BeHe₃⁹⁺ as a rectangle: a two-sided bound from Temple's inequality, with the next level bounded by Sturmians

An electron moves around these fixed nuclei, with positions (x, y, z) in bohr:
  1: charge 4 at (0.071, 0.051, 0)
  2: charge 2 at (0.071, −0.229, 0)
  3: charge 2 at (−0.321, 0.051, 0)
  4: charge 2 at (−0.321, −0.229, 0)
E is the ground-state energy. In atomic units, without the constant repulsion between the nuclei, H = −∇²/2 + V, where V is the sum over the nuclei of −(charge)/(distance from the nucleus). Write Δ for ∇².
A variational calculation with many Gaussians gives E ≈ −24.375 (computed). It guides the search, but the proof does not rely on it. The task is to bound E from both sides, without a basis set. Proved bounds are rounded outwards at each step, and the window comes from the printed bounds.

Let E₁ be the next level among states that are even in z, as the lowest one is. On these states (H − E)(H − E₁) ≥ 0, as no level lies between. For a trial state with mean ⟨H⟩ < E₁ and variance σ² = ⟨H²⟩ − ⟨H⟩², that gives
  ⟨H⟩ − σ²/(E₁ − ⟨H⟩) ≤ E ≤ ⟨H⟩ (Temple's inequality).
E₁ may be replaced by a proved lower bound that is still above ⟨H⟩, but not by a variational estimate, which is too high. So first bound E₁ from below.

Let T = (k² − ∇²)/2. By the Birman–Schwinger principle, H has as many levels below −k²/2 as −kT⁻¹V has eigenvalues above k. For one nucleus of charge Z, that operator's eigenvalues are Z/n, and its eigenfunctions are the Sturmians of shell n, which are hydrogen-like orbitals that all have the exponent k. Keep the shells n ≤ N on each nucleus, and raise its other eigenvalues to Z/(N + 1). In the inner product ⟨f|T|g⟩, that gives
  −kT⁻¹V ≤ C + F,
where the number C is the sum of Z/(N + 1) over the nuclei, and F is the sum of Z(1/n − 1/(N + 1)) times the projection on each shell that is kept. F has finite rank, so its eigenvalues are those of a small matrix of the Sturmians' overlaps. These are polynomials times exponentials, such as (1 + kR) exp(−kR) for two 1s Sturmians a distance R apart. If C plus F's second largest eigenvalue on these states is at most k, then E₁ ≥ −k²/2. Here are the smallest such k, rounded up, as shells are added:
  N | size of the matrix | C | k | F's two largest eigenvalues | −k²/2, rounded down
  1 | 4 | 5.000 | 6.19 | 2.665, 1.181 | −19.2
  2 | 16 | 3.333 | 5.4 | 4.334, 2.061 | −14.6
  3 | 40 | 2.500 | 5.27 | 5.181, 2.770 | −13.9
At k = 5.27, the condition was verified in interval arithmetic, which proves E₁ ≥ −13.9.

Terms that are alike share a coefficient, and are written as sums:
  Σ is over all the nuclei
  Σ_A is over nucleus 1
  Σ_B is over nucleus 2
  Σ_C is over nucleus 3
  Σ_D is over nucleus 4
  Σ_K is over the pair (1, 2), 0.28 apart
  Σ_L is over the pair (3, 4), 0.28 apart
  Σ_M is over the pair (1, 3), 0.39 apart
  Σ_N is over the pair (2, 4), 0.39 apart
  Σ_O is over the pair (1, 4), 0.48 apart
  Σ_P is over the pair (2, 3), 0.48 apart
Inside a sum, a is the electron's distance from the first nucleus and b from the second. So |∇a| = 1 and Δa = 2/a, and c = ∇a·∇b is the cosine of the angle between the directions to the two nuclei. Also r² = x² + y² + z².

Now take ψ = P, with P a combination of Slater-like functions, so that Hψ = VP − ΔP/2. The variance is the mean square of Hψ/ψ − ⟨H⟩, the deviation of the local energy. The tables of regions show where that is large, but do not steer the search. Each round scans a fixed list of functions, with exponents and constants sized from the variational calculation, skipping any that are nearly combinations of those in use. Of the candidates that do not raise ⟨H⟩ too far, it keeps the one that gives the least σ². The others shown are sampled afterwards, favouring a low σ² or ⟨H⟩ but leaving out near-ties with the one kept. These rounds are only computed, and the last state is then treated rigorously.

Using the computed E, draw an exponent at random near 0.9√(−2E), and round it. Start with equal orbitals on all the nuclei, P = Σ(exp(−6.2a)).
Then ⟨H⟩ ≈ −22.9 and σ² ≈ 150. Temple's correction is about 150/9.0 ≈ 17.

Round 1. The variance comes from these regions:
  region | probability | share of σ² | mean deviation there
  within 0.1 of nucleus 1 | 3% | 1% | −3
  within 0.1 of nucleus 2 | 3% | 26% | 22
  within 0.1 of nucleus 3 | 3% | 28% | 24
  within 0.1 of nucleus 4 | 3% | 28% | 25
  in between | 85% | 17% | −2
  over 0.5 from every nucleus | 3% | under 0.5% | −0.6
Some of the candidates have these Laplacians:
  f = Σ_C(exp(−20a)), Δf = Σ_C((400 − 40/a) exp(−20a)).
  f = Σ_M((b² − a²) exp(−20b)), Δf = Σ_M((40a²/b − 120b − 400a² + 80ac + 400b²) exp(−20b)).
  f = Σ_L((b² − a²) exp(−10b)), Δf = Σ_L((20a²/b − 60b − 100a² + 40ac + 100b²) exp(−10b)).
  f = Σ_O(exp(−4.96a − 1.24b)), Δf = Σ_O((−9.92/a − 2.48/b + 1.5376(17 + 8c)) exp(−4.96a − 1.24b)).
  f = Σ_M(exp(−3.1a − 3.1b)), Δf = Σ_M((−6.2/a − 6.2/b + 19.22(1 + c)) exp(−3.1a − 3.1b)).
With the coefficients that minimize σ² for each of the 90 candidates, the results include:
  function | its coefficient | ⟨H⟩ | σ²
  Σ_C(exp(−20a)) | −0.27 | −22.96 | 119
  Σ_M((b² − a²) exp(−20b)) | 1.7 | −22.97 | 120
  Σ_L((b² − a²) exp(−10b)) | 4.7 | −23.07 | 120
  Σ_O(exp(−4.96a − 1.24b)) | 9.3 | −24.19 | 20.9
  Σ_M(exp(−3.1a − 3.1b)) | 9.7 | −23.23 | 45.6
Keep Σ_O(exp(−4.96a − 1.24b)). Rounded, P = Σ(exp(−6.2a)) + 9 Σ_O(exp(−4.96a − 1.24b)).
Then ⟨H⟩ ≈ −24.2 and σ² ≈ 21. Temple's correction is about 21/10 ≈ 2.1.

Round 2. The variance comes from these regions:
  region | probability | share of σ² | mean deviation there
  within 0.1 of nucleus 1 | 7% | 64% | 10
  within 0.1 of nucleus 2 | 2% | 2% | −4
  within 0.1 of nucleus 3 | 1% | 4% | 1
  within 0.1 of nucleus 4 | 1% | 14% | 10
  in between | 86% | 16% | −0.8
  over 0.5 from every nucleus | 3% | under 0.5% | 0.8
Some of the candidates have these Laplacians:
  f = Σ_O(ab exp(−5a − 5b)), Δf = Σ_O((2a/b + 2b/a − 10a(2 + c) − 10b(2 + c) + 2c + 50ab(1 + c)) exp(−5a − 5b)).
  f = Σ_K(ab exp(−10a − 10b)), Δf = Σ_K((2a/b + 2b/a − 20a(2 + c) − 20b(2 + c) + 2c + 200ab(1 + c)) exp(−10a − 10b)).
  f = Σ_L((a + b) exp(−3.1a − 3.1b)), Δf = Σ_L((2/a − 6.2(a + b)/a + 2/b − 6.2(a + b)/b − 12.4(1 + c) + 19.22(1 + c)(a + b)) exp(−3.1a − 3.1b)).
  f = Σ_A(a exp(−6.2a)), Δf = Σ_A((2/a − 24.8 + 38.44a) exp(−6.2a)).
  f = Σ_B(exp(−20a)), Δf = Σ_B((400 − 40/a) exp(−20a)).
With the coefficients that minimize σ² for each of the 89 candidates, the results include:
  function | its coefficient | ⟨H⟩ | σ²
  Σ_O(ab exp(−5a − 5b)) | 93 | −24.32 | 3.28
  Σ_K(ab exp(−10a − 10b)) | 220 | −24.22 | 14.6
  Σ_L((a + b) exp(−3.1a − 3.1b)) | 4.9 | −24.03 | 12.3
  Σ_M(exp(−3.1a − 3.1b)) | 5.1 | −24.13 | 12.8
  Σ_A(a exp(−6.2a)) | 6.5 | −24.17 | 6.62
  Σ_B(exp(−20a)) | no gain (meaning under about 1%)
Keep Σ_O(ab exp(−5a − 5b)). Rounded, P = Σ(exp(−6.2a)) + 7 Σ_O(exp(−4.96a − 1.24b)) + 90 Σ_O(ab exp(−5a − 5b)).
Then ⟨H⟩ ≈ −24.32 and σ² ≈ 3.3. Temple's correction is about 3.3/10 ≈ 0.33.

Round 3. The variance comes from these regions:
  region | probability | share of σ² | mean deviation there
  within 0.1 of nucleus 1 | 5% | 7% | 1.3
  within 0.1 of nucleus 2 | 2% | 11% | −2.7
  within 0.1 of nucleus 3 | 1% | 17% | 1
  within 0.1 of nucleus 4 | 1% | 12% | −2
  in between | 87% | 53% | within ±0.05
  over 0.5 from every nucleus | 4% | under 0.5% | 0.6
Some of the candidates have these Laplacians:
  f = Σ_K(b exp(−6.2a)), Δf = Σ_K((2/b − 12.4b/a + 38.44b − 12.4c) exp(−6.2a)).
  f = Σ_O(exp(−5a − 5b)), Δf = Σ_O((−10/a − 10/b + 50 + 50c) exp(−5a − 5b)).
  f = Σ_M(exp(−5a − 5b)), Δf = Σ_M((−10/a − 10/b + 50 + 50c) exp(−5a − 5b)).
  f = Σ_K(exp(−6.2b)/(1 + a)), Δf = Σ_K((−12.4/(b(1 + a)) + 38.44/(1 + a) − 2/(a(1 + a)²) + 12.4c/(1 + a)² + 2/(1 + a)³) exp(−6.2b)).
With the coefficients that minimize σ² for each of the 88 candidates, the results include:
  function | its coefficient | ⟨H⟩ | σ²
  Σ_K(b exp(−6.2a)) | −2.1 | −24.347 | 2.26
  Σ_O(exp(−5a − 5b)) | 4.0 | −24.328 | 2.11
  Σ_M(exp(−5a − 5b)) | no gain
  Σ_K(exp(−6.2b)/(1 + a)) | 0.29 | −24.335 | 3.04
  Σ_L((b² − a²) exp(−10b)) | −0.59 | −24.320 | 3.25
Keep Σ_O(exp(−5a − 5b)). Rounded, P = Σ(exp(−6.2a)) + 7 Σ_O(exp(−4.96a − 1.24b)) + 110 Σ_O(ab exp(−5a − 5b)) + 4 Σ_O(exp(−5a − 5b)).
Then ⟨H⟩ ≈ −24.33 and σ² ≈ 2.1. Temple's correction is about 2.1/10 ≈ 0.21.

Round 4. The variance comes from these regions:
  region | probability | share of σ² | mean deviation there
  within 0.1 of nucleus 1 | 5% | 3% | 0.4
  within 0.1 of nucleus 2 | 2% | 20% | −4.1
  within 0.1 of nucleus 3 | 2% | 11% | −0.3
  within 0.1 of nucleus 4 | 1% | 5% | 0.2
  in between | 87% | 61% | 0.1
  over 0.5 from every nucleus | 3% | under 0.5% | 0.20
Some of the candidates have these Laplacians:
  f = Σ_P(exp(−4.96a − 1.24b)), Δf = Σ_P((−9.92/a − 2.48/b + 1.5376(17 + 8c)) exp(−4.96a − 1.24b)).
  f = Σ_D(a² exp(−6.2a)), Δf = Σ_D((6 − 37.2a + 38.44a²) exp(−6.2a)).
  f = z² exp(−6.2√(0.1 + r²))/(0.1 + r²), Δf = (2/(0.1 + r²) − 43.4z²/((0.1 + r²)√(0.1 + r²)) − 14z²/(0.1 + r²)² + 38.44r²z²/(0.1 + r²)² + 31r²z²/((0.1 + r²)²√(0.1 + r²)) + 8r²z²/(0.1 + r²)³) exp(−6.2√(0.1 + r²)).
  f = Σ_K(a exp(−6.2b)), Δf = Σ_K((2/a − 12.4a/b + 38.44a − 12.4c) exp(−6.2b)).
  f = Σ_K(exp(−1.24a − 4.96b)), Δf = Σ_K((−2.48/a − 9.92/b + 1.5376(17 + 8c)) exp(−1.24a − 4.96b)).
With the coefficients that minimize σ² for each of the 87 candidates, the results include:
  function | its coefficient | ⟨H⟩ | σ²
  Σ_P(exp(−4.96a − 1.24b)) | 0.78 | −24.350 | 1.65
  Σ_K(exp(−6.2b)/(1 + a)) | 0.40 | −24.349 | 1.73
  Σ_D(a² exp(−6.2a)) | no gain
  z² exp(−6.2√(0.1 + r²))/(0.1 + r²) | −1.0 | −24.329 | 2.05
  Σ_K(a exp(−6.2b)) | no gain
  Σ_K(exp(−1.24a − 4.96b)) | 0.69 | −24.356 | 1.49
Keep Σ_K(exp(−1.24a − 4.96b)). Rounded, P = Σ(exp(−6.2a)) + 8 Σ_O(exp(−4.96a − 1.24b)) + 110 Σ_O(ab exp(−5a − 5b)) + 5 Σ_O(exp(−5a − 5b)) + 0.7 Σ_K(exp(−1.24a − 4.96b)).
Then ⟨H⟩ ≈ −24.36 and σ² ≈ 1.5. Temple's correction is about 1.5/10 ≈ 0.15.

Round 5. The variance comes from these regions:
  region | probability | share of σ² | mean deviation there
  within 0.1 of nucleus 1 | 5% | 6% | 0.5
  within 0.1 of nucleus 2 | 2% | 21% | −0.5
  within 0.1 of nucleus 3 | 2% | 11% | −2.1
  within 0.1 of nucleus 4 | 1% | 4% | 0.2
  in between | 87% | 58% | within ±0.05
  over 0.5 from every nucleus | 3% | under 0.5% | 0.24
Some of the candidates have these Laplacians:
  f = Σ_K((b² − a²) exp(−10b)), Δf = Σ_K((20a²/b − 60b − 100a² + 40ac + 100b²) exp(−10b)).
  f = Σ_N((a − b)² exp(−3.1a − 3.1b)), Δf = Σ_N((4(a − b)/a − 6.2(a − b)²/a − 4(a − b)/b − 6.2(a − b)²/b + 4(1 − c) + 19.22(1 + c)(a − b)²) exp(−3.1a − 3.1b)).
  f = Σ_L(a exp(−6.2b)), Δf = Σ_L((2/a − 12.4a/b + 38.44a − 12.4c) exp(−6.2b)).
  f = Σ_C(exp(−6.2a)), Δf = Σ_C((38.44 − 12.4/a) exp(−6.2a)).
  f = Σ_B(exp(−6.2a)), Δf = Σ_B((38.44 − 12.4/a) exp(−6.2a)).
  f = Σ_P((a + b)² exp(−3.1a − 3.1b)), Δf = Σ_P((4(a + b)/a − 6.2(a + b)²/a + 4(a + b)/b − 6.2(a + b)²/b + 4(1 + c) − 24.8(1 + c)(a + b) + 19.22(1 + c)(a + b)²) exp(−3.1a − 3.1b)).
  f = Σ_N(exp(−4.96a − 1.24b)), Δf = Σ_N((−9.92/a − 2.48/b + 1.5376(17 + 8c)) exp(−4.96a − 1.24b)).
With the coefficients that minimize σ² for each of the 86 candidates, the results include:
  function | its coefficient | ⟨H⟩ | σ²
  Σ_K((b² − a²) exp(−10b)) | 3.4 | −24.361 | 0.962
  Σ_N((a − b)² exp(−3.1a − 3.1b)) | no gain
  Σ_L(a exp(−6.2b)) | −0.22 | −24.359 | 1.47
  Σ_C(exp(−6.2a)) | 0.16 | −24.360 | 1.44
  Σ_B(exp(−6.2a)) | −1.5 | −24.361 | 0.854
  Σ_P((a + b)² exp(−3.1a − 3.1b)) | no gain
  Σ_N(exp(−4.96a − 1.24b)) | −1.1 | −24.362 | 1.30
Keep Σ_B(exp(−6.2a)). Rounded, P = Σ(exp(−6.2a)) + 7.4 Σ_O(exp(−4.96a − 1.24b)) + 100 Σ_O(ab exp(−5a − 5b)) + 4 Σ_O(exp(−5a − 5b)) + 3 Σ_K(exp(−1.24a − 4.96b)) − 1.5 Σ_B(exp(−6.2a)).
Then ⟨H⟩ ≈ −24.361 and σ² ≈ 0.87. Temple's correction is about 0.87/10 ≈ 0.087.

Round 6. The variance comes from these regions:
  region | probability | share of σ² | mean deviation there
  within 0.1 of nucleus 1 | 5% | 4% | −0.2
  within 0.1 of nucleus 2 | 3% | 3% | −0.4
  within 0.1 of nucleus 3 | 1% | 22% | −1.8
  within 0.1 of nucleus 4 | 1% | 6% | −0.2
  in between | 87% | 64% | within ±0.05
  over 0.5 from every nucleus | 3% | 1% | 0.35
Some of the candidates have these Laplacians:
  f = Σ_B(a² exp(−20a)), Δf = Σ_B((6 − 120a + 400a²) exp(−20a)).
  f = Σ_O((a² − b²) exp(−20a)), Δf = Σ_O((−120a + 40b²/a + 400a² − 400b² + 80bc) exp(−20a)).
  f = Σ_P((b² − a²) exp(−20b)), Δf = Σ_P((40a²/b − 120b − 400a² + 80ac + 400b²) exp(−20b)).
  f = Σ_N((a² − b²) exp(−20a)), Δf = Σ_N((−120a + 40b²/a + 400a² − 400b² + 80bc) exp(−20a)).
  f = Σ_O(a² exp(−6.2b)), Δf = Σ_O((6 − 12.4a²/b + 38.44a² − 24.8ac) exp(−6.2b)).
With the coefficients that minimize σ² for each of the 85 candidates, the results include:
  function | its coefficient | ⟨H⟩ | σ²
  Σ_B(a² exp(−20a)) | 11 | −24.361 | 0.836
  Σ_O((a² − b²) exp(−20a)) | no gain
  Σ_P((b² − a²) exp(−20b)) | 0.31 | −24.360 | 0.717
  Σ_N((a² − b²) exp(−20a)) | 0.36 | −24.361 | 0.822
  Σ_O(a² exp(−6.2b)) | −0.43 | −24.366 | 0.783
  Σ_M(exp(−3.1a − 3.1b)) | 1.2 | −24.369 | 0.671
Keep Σ_M(exp(−3.1a − 3.1b)). Rounded, P = Σ(exp(−6.2a)) + 8 Σ_O(exp(−4.96a − 1.24b)) + 90 Σ_O(ab exp(−5a − 5b)) + 4.4 Σ_O(exp(−5a − 5b)) + 3.7 Σ_K(exp(−1.24a − 4.96b)) − 1.7 Σ_B(exp(−6.2a)) + 1.2 Σ_M(exp(−3.1a − 3.1b)).
Then ⟨H⟩ ≈ −24.369 and σ² ≈ 0.68. Temple's correction is about 0.68/10 ≈ 0.068.
One more round still finds a gain, but only six rounds were planned, so stop here.

For the last state kept, integration with interval arithmetic on boxes, with separate bounds at the nuclei and far away, gives −24.3741 ≤ ⟨H⟩ ≤ −24.3638 and σ² ≤ 0.691. Temple's correction is at most 0.691/10.4 ≤ 0.0665, which proves −24.4406 ≤ E ≤ −24.3638, a window of 0.077.